Two-electron density-matrix bounds for silylcyclobutadiene (C₄H₆Si), (8e, 8o)

The model geometry is Cs, with these bond lengths in Å: C1–C2 1.33; C1–C4 1.57; C2–C3 1.54; C3–C4 1.34; Si–C4 1.86; C1–H1 1.07; C2–H2 1.07; C3–H3 1.07; Si–H4, Si–H6 1.47; Si–H5 1.46. Angles: C4–C1–C2 90°, Si–C4–C1 134°, H1–C1–C2 136°, H2–C2–C1 136°, H3–C3–C2 134°, H5–Si–C4 109°, H4–Si–C4 109°. Dihedrals: H4–Si–C4–C1 −59°, C4–C1–C2–C3 0°, Si–C4–C1–C2 180°, H1–C1–C2–C3 180°, H2–C2–C1–C4 180°, H3–C3–C2–C1 180°, H5–Si–C4–C1 180°. H is the Coulomb Hamiltonian of 8 electrons in the 8 natural orbitals of a ¹A′ CASSCF/cc-pVDZ solution, with 18 inner orbitals (17 a′, 1 a″) kept full. This finite model is defined by its integrals in double precision, and its lower bounds say nothing about the continuum.

Orbitals (Cs labels; main atomic weights):
1 (a′): σ(Si–H4, Si–H6); H4/H6 1s 52%, Si 3p 25%
2 (a″): σ(Si–H4, Si–H6); H4/H6 1s 58%, Si 3p 40%
3 (a″): π(C–C); C2 2p 26%, C1 2p 26%, C3 2p 24%
4 (a″): mixed; C1/C3 2p 48%, C4 2p 26%
5 (a″): mixed; C1/C4 2p 49%, C3 2p 27%
6 (a″): π*(C–C); C2 2p 27%, C1 2p 25%, C3 2p 24%
7 (a′): σ*(Si–H4, Si–H6); H4/H6 1s 44%, Si 3s 31%
8 (a″): σ*(Si–H4, Si–H6); Si 3p 50%, H4/H6 1s 37%, non-valence 10%

The determinant Φ with occupations |22220000⟩ lies at −443.7524 hartree. E is H's lowest singlet eigenvalue, in millihartree (mEh) from there, and −E will be called the correlation energy. How closely does each positivity condition bound E, and what does it forbid?

Energy bounds are rounded outwards (lower ones down, upper ones up). The gaps and percentages that follow come from the printed numbers, and are rounded down where marked ≥.

⟨H⟩ is linear in the one- and two-electron density matrices (the moments), so its minimum under conditions that every state obeys is a lower bound, here certified in interval arithmetic. The minimizing moments are called the optimum. With annihilators a, occupations n = a†a and their total N, ⟨B†B⟩ ≥ 0 for any linear combination B of monomials aa (D), a†a† (Q) or a†a (G). For aaa (T1) or a†aa (T2), the three-electron terms cancel in ⟨B†B + BB†⟩ ≥ 0. The moments are spin-invariant, and obey the sum rules ⟨X(N − 8)⟩ = ⟨XS_z⟩ = 0 for X = 1 or a†a. So the 8 electrons form 10 singlet and 18 triplet pairs, as do the 8 holes. The 616 distinct moments fill blocks of these sizes.
operators | A′ | A″
D, Q, spin 0 | 24 | 12
D, Q, spin 1 | 16 | 12
G, spin 0 | 40 | 24
G, spin 1 | 40 | 24
T1, spin 1/2 | 74 | 94
T1, spin 3/2 | 30 | 26
T2, spin 1/2 | 224 | 288
T2, spin 3/2 | 104 | 120

H couples Φ by V = 54 mEh to a function with occupations |22202000⟩ that lies Δ = 243 above it, so those two alone reach about Δ/2 − √(V² + Δ²/4) = −11. Full CI (924 ¹A′ functions) gives a state Ψ with the leading weights |22220000⟩ 0.864, |22202000⟩ 0.047, |22111100⟩ 0.046, |22022000⟩ 0.0092, |22200200⟩ 0.0090, |11220011⟩ 0.0065 and occupations 1.984, 1.980, 1.921, 1.834, 0.167, 0.078, 0.021, 0.014. Ψ proves E ≤ −93.1091 and is numerically exact, so a lower bound's gap to that is its own slack. Among cheaper upper bounds, CISD (87 functions) gives −86.2, CISDT (299 functions) gives −86.3 and CISDTQ (625 functions) gives −92.962.

In the ladder, Pauli caps each spin orbital at one electron. An eigenvalue is the least value of a condition's mean square over B with coefficients of norm 1, and the last column has those below −10⁻⁵ of the next two conditions, at each optimum.
conditions | E ≥ | gap | gap over −E | seconds | eigenvalues
D | −3142 | 3048.8909 | 3275% | 0.2 | Q −3.0, G −12
D+Pauli | −2470 | 2376.8909 | 2553% | 0.2 | Q −1.0, G −6.0
DQ | −464 | 370.8909 | 398% | 0.3 | G −3.0, T1 −0.50
DG | −96.24 | 3.1309 | 3.4% | 0.4 | Q −0.027, T1 −0.026
DQG | −95.61 | 2.5009 | 2.7% | 0.4 | T1 −0.0058, T2 −0.010
DQG+T1 | −93.503 | 0.3939 | 0.42% | 1.0 | T2 −0.0035
DQG+T2 | −93.1242 | 0.0151 | 0.016% | 6.3 | –
DQG+T1+T2 | −93.1241 | 0.0150 | 0.016% | 9.2 | –

D alone lets orbital 1 [σ(Si–H4, Si–H6)] hold 4.00 electrons, and Pauli closes 22% of the D gap.

The D+Pauli optimum violates Q, for example on orbital 1 [σ(Si–H4, Si–H6)]. For B = a†₁↑a†₁↓, B†B = (1−n₁↑)(1−n₁↓) = 1 − n₁↑ − n₁↓ + n₁↑n₁↓ has the mean 0.004 in Ψ, but −0.999 in that optimum. In all, Q closes 84% of the D+Pauli gap. Imposing this inequality alone gives E ≥ −2152, or 16% of the gain from Q.

The DQ optimum violates G, for example on orbitals 2 [σ(Si–H4, Si–H6)] and 4 [mixed]. For B = a†₄↑a₂↓, B†B = n₂↓(1−n₄↑) = n₂↓ − n₂↓n₄↑ has the mean 0.082 in Ψ, but −0.710 in that optimum. In all, G closes 99.3% of the DQ gap. Imposing this inequality alone gains next to nothing. All of G on these 2 orbitals gains next to nothing.

The DG optimum violates Q, for example on orbitals 2 [σ(Si–H4, Si–H6)] and 3 [π(C–C)]. Take B₁ = a†₂↑a†₃↓ and B₂ = a†₂↓a†₃↑.
rounded mean of | Ψ | DG
B₁†B₁ = (1−n₂↑)(1−n₃↓) = 1 − n₂↑ − n₃↓ + n₂↑n₃↓ | 0.000 | 0.000
B₂†B₂ = (1−n₂↓)(1−n₃↑) = 1 − n₂↓ − n₃↑ + n₂↓n₃↑ | 0.000 | 0.000
B₁†B₂ = a₃↓a₂↑a†₂↓a†₃↑ = a†₂↓a†₃↑a₃↓a₂↑ | 0.000 | 0.005
In the last column B₁ has a mean square of about zero, which by Cauchy–Schwarz leaves no room for such a cross term. For B = B₁ − B₂, ⟨B†B⟩ = 0.000 + 0.000 − 2×0.005 = −0.010, against 0.000 in Ψ. In all, Q closes 20% of the DG gap. Imposing this 2×2 block alone gains next to nothing. All of Q on these 2 orbitals gains next to nothing.

The DQG optimum violates T1, for example on orbitals 3 [π(C–C)], 4 [mixed] and 6 [π*(C–C)]. For B = a₆↑a₄↑a₃↑ (braces are anticommutators), {B†, B} = n₃↑n₄↑n₆↑ + (1−n₃↑)(1−n₄↑)(1−n₆↑) = 1 − n₃↑ − n₄↑ − n₆↑ + n₃↑n₄↑ + n₃↑n₆↑ + n₄↑n₆↑ has the rounded mean 0.000 in Ψ, but −0.003 in that optimum. In all, T1 closes 84% of the DQG gap. Imposing this inequality alone gives E ≥ −95.39, or 10% of the gain from T1. All of T1 on these 3 orbitals gives E ≥ −95.26, or 17% of that gain.

The DQG optimum violates T2, for example on orbitals 5 [mixed] and 6 [π*(C–C)]. For B = a†₆↓a₆↑a₅↑, {B†, B} = n₅↑n₆↑(1−n₆↓) + (1−n₅↑)(1−n₆↑)n₆↓ = n₆↓ + n₅↑n₆↑ − n₅↑n₆↓ − n₆↑n₆↓ has the mean 0.002 in Ψ, but −0.003 in that optimum. In all, T2 closes 99.4% of the DQG gap. Imposing this inequality alone gives E ≥ −95.49, or 4.8% of the gain from T2. All of T2 on these 2 orbitals gives E ≥ −95.49, or 4.8% of that gain.

The DQG+T1 optimum violates T2, for example on orbitals 3 [π(C–C)], 4 [mixed] and 6 [π*(C–C)]. Take B₁ = a†₆↓a₆↑a₄↑ and B₂ = a†₃↓a₄↑a₃↑.
rounded mean of | Ψ | DQG+T1
{B₁†, B₁} = n₄↑n₆↑(1−n₆↓) + (1−n₄↑)(1−n₆↑)n₆↓ = n₆↓ + n₄↑n₆↑ − n₄↑n₆↓ − n₆↑n₆↓ | 0.01720 | 0.01667
{B₂†, B₂} = n₃↑(1−n₃↓)n₄↑ + (1−n₃↑)n₃↓(1−n₄↑) | 0.00153 | 0.00155
{B₁†, B₂} = −[n₄↑ + (1−n₄↑)]a†₃↓a†₆↑a₆↓a₃↑ = −a†₃↓a†₆↑a₆↓a₃↑ | −0.00492 | −0.00517
In the last column the cross term's size exceeds the Cauchy–Schwarz limit √(0.01667×0.00155) = 0.00508. For B = B₁ + 3B₂, ⟨B†B + BB†⟩ = 0.01667 + 9×0.00155 − 6×0.00517 = −0.00040, against 0.00145 in Ψ. In all, T2 closes 96% of the DQG+T1 gap. Imposing this 2×2 block alone gives E ≥ −93.501, or 0.5% of the gain from T2. All of T2 on these 3 orbitals gives E ≥ −93.500, or 0.8% of that gain.

The optima's moments, here and above, are uncertified. In this selection, n with no arrow counts both spins, and S is an orbital's spin.
rounded mean of | Ψ | DQG+T1+T2 | DQG+T1 | DQG | DQ
n₁ | 1.984 | 1.984 | 1.984 | 1.982 | 1.000
n₂ | 1.980 | 1.980 | 1.980 | 1.979 | 1.000
n₃ | 1.921 | 1.921 | 1.921 | 1.923 | 1.000
n₄ | 1.834 | 1.834 | 1.834 | 1.821 | 1.000
n₅ | 0.167 | 0.167 | 0.167 | 0.181 | 1.000
n₆ | 0.078 | 0.078 | 0.079 | 0.077 | 1.000
n₇ | 0.021 | 0.021 | 0.021 | 0.021 | 1.000
n₈ | 0.014 | 0.014 | 0.015 | 0.016 | 1.000
a†₅↑a†₅↓a₄↓a₄↑ | −0.208 | −0.208 | −0.207 | −0.213 | 0.009
a†₅↑a†₅↓a₃↓a₃↑ | −0.095 | −0.095 | −0.097 | −0.091 | 0.010
a†₆↑a†₆↓a₄↓a₄↑ | −0.094 | −0.094 | −0.096 | −0.092 | 0.000
S₃·S₄ | −0.033 | −0.033 | −0.033 | −0.033 | −0.019
S₅·S₆ | −0.033 | −0.033 | −0.033 | −0.032 | −0.009

So −93.1241 ≤ E ≤ −93.1091. CISD provably holds at least 86.2/95.61 ≥ 90.1% of the correlation energy by DQG, and 86.2/93.1241 ≥ 92.5% by DQG+T1+T2.